How a potential on Se polarizes the rest of HSeSeH

HSeSeH is a chain H–Se–Se–H with dihedral angle τ (0° is cis), with its middle bond along z. It has Se–H = 1.48 Å, Se–Se = 2.36 Å, ∠HSeSe = 97° and τ = 90°. Ĥ is the Coulomb Hamiltonian of 14 electrons (56 more are frozen) in 10 orbitals: 15a² 15b² 16a² 16b² 17a² 17b² 18a² of Hartree–Fock (RHF) in cc-pVDZ, and the 3 virtual combinations closest to the STO-3G space. Its rounded integrals define a finite-basis problem, not the continuum one. Energies are in Eh, with totals counted from E(RHF) = −4800.795 Eh. The Fock levels are 15a −0.979 (90% on Se), 15b −0.849 (82% on Se), 16a −0.547 (64% on Se), 16b −0.514 (72% on Se), 17a −0.435 (100% on Se), 17b −0.361 (96% on Se), 18a −0.359 (96% on Se), 18b 0.140 (100% on Se), 19a 0.324 (51% on H) and 19b 0.329 (51% on H). Percentages are uncertified weights of orbitals on sets of like atoms and, below, of vectors in excitations i → a of the RHF determinant (only the largest are listed).

ψ is the lowest of 2500 ¹A states (in C₂), with energy E₀. Let O_b be the number of valence electrons on atom b, in Löwdin-orthogonalized projections of the valence STO-3G functions. Adding −εO_a to Ĥ, where a is one of the Se atoms, changes ⟨O_b⟩ by εR_b to first order. Bound R_b, first when b is one of the H atoms, 1 bond away. Bounds are rounded outwards. Widths are taken from the printed bounds; other table entries, intermediate steps and diagnostics use unrounded values.

As an exception, the self-response's ratio to the uncoupled one comes from the printed numbers. Its range is rounded outwards.

R_b = 2⟨f|K⁻¹|g⟩, where K = Ĥ − E₀, and f and g are the parts of O_aψ and O_bψ orthogonal to ψ. An untimed diagonalization, then verified, supplies ψ and the gap in K ⪰ Δ for each symmetry in which f has a part:
symmetry | states | lowest state | Δ | f consists of | ‖f‖ | ‖g‖ | ⟨f, g⟩
¹A | 2499 | 90% 17b → 18b | 0.209 | 34% 16a → 19a and 26% 16b → 19b | 0.4391 | 0.4391 | −0.1928
¹B | 2450 | 88% 18a → 18b | 0.209 | 35% 17a → 18b and 15% 16a → 18b | 0.7377 | 0.4436 | −0.1735

For any x and y, with residuals r = f − Kx and s = g − Ky, J = ⟨f, y⟩ + ⟨x, s⟩ is off by ⟨r|K⁻¹|s⟩. As ‖2K⁻¹ − 1/Δ‖ ≤ 1/Δ, R_b lies in 2J + (⟨r, s⟩ ± ‖r‖‖s‖)/Δ, summed over symmetries (Barnsley–Robinson). With x = y = 0 this is (−0.1928 ± 0.4391×0.4391)/0.209 + (−0.1735 ± 0.7377×0.4436)/0.209 ≈ [−4.25, 0.74]. Taking x = f/ω, with f's mean excitation energy ω = 0.718 and 0.625, and y likewise, gives −0.9593 + (−0.007788 ± 0.08825×0.08825)/0.209 + (−0.007529 ± 0.2318×0.09719)/0.209 ≈ [−1.18, −0.88]. Later rows make J stationary in larger spaces: the span of O_cψ over all atoms c, or excitations of the determinant. Widths are relative to the uncertified R_b = −0.982.
x and y | dimension | ms | 2J | centre shift | ± | R_b | relative width | R_a
x = y = 0 | 0 | 43 | 0 | −1.753 | 2.488 | [−4.25, 0.74] | 508% | [0.00, 7.06]
x ∝ f, y ∝ g | 2 | 70 | −0.959 | −0.073 | 0.145 | [−1.18, −0.88] | 31% | [2.27, 2.87]
span of all O_cψ | 3 | 57 | −0.949 | −0.066 | 0.126 | [−1.15, −0.88] | 27% | [2.33, 2.82]
singles | 21 | 140 | −0.873 | −0.426 | 0.668 | [−1.97, −0.63] | 136% | [2.13, 4.51]
up to doubles | 252 | 160 | −0.879 | −0.404 | 0.591 | [−1.88, −0.69] | 121% | [2.18, 4.26]
up to triples | 1183 | 160 | −0.9791 | −0.0172 | 0.0261 | [−1.023, −0.970] | 5.4% | [2.45, 2.57]
up to quadruples | 2989 | 360 | −0.9802 | −0.0113 | 0.0147 | [−1.007, −0.976] | 3.2% | [2.458, 2.517]
up to quintuples | 4459 | 800 | −0.981907 | −0.000095 | 0.000152 | [−0.98216, −0.98185] | 0.032% | [2.46330, 2.46417]

The 3 vectors made from the correlated ψ give an interval 4.4 times narrower than the 252 excitations of the determinant.

For all atoms, beside the uncertified sum over uncoupled RHF orbitals:
b | bonds from Se | ⟨f, g⟩ | uncoupled | x ∝ f, y ∝ g | span of all O_cψ | up to quintuples | first of all the trial spaces to fix the sign
Se | 0 | 0.7369 | 2.631 | [2.27, 2.87] | [2.33, 2.82] | [2.46330, 2.46417] | x ∝ f, y ∝ g
Se | 1 | −0.3514 | −1.541 | [−1.72, −1.12] | [−1.67, −1.18] | [−1.35290, −1.35203] | x ∝ f, y ∝ g
H | 1 | −0.3663 | −1.058 | [−1.18, −0.88] | [−1.15, −0.88] | [−0.98216, −0.98185] | x ∝ f, y ∝ g
H | 2 | −0.0193 | −0.032 | [−0.27, 0.03] | [−0.27, 0.00] | [−0.12943, −0.12911] | up to triples

Alternation of the sign with the number of bonds provably fails at the H 2 bonds away. By the best bounds on R_a, the self-response is 0.93 to 0.94 times the uncoupled one.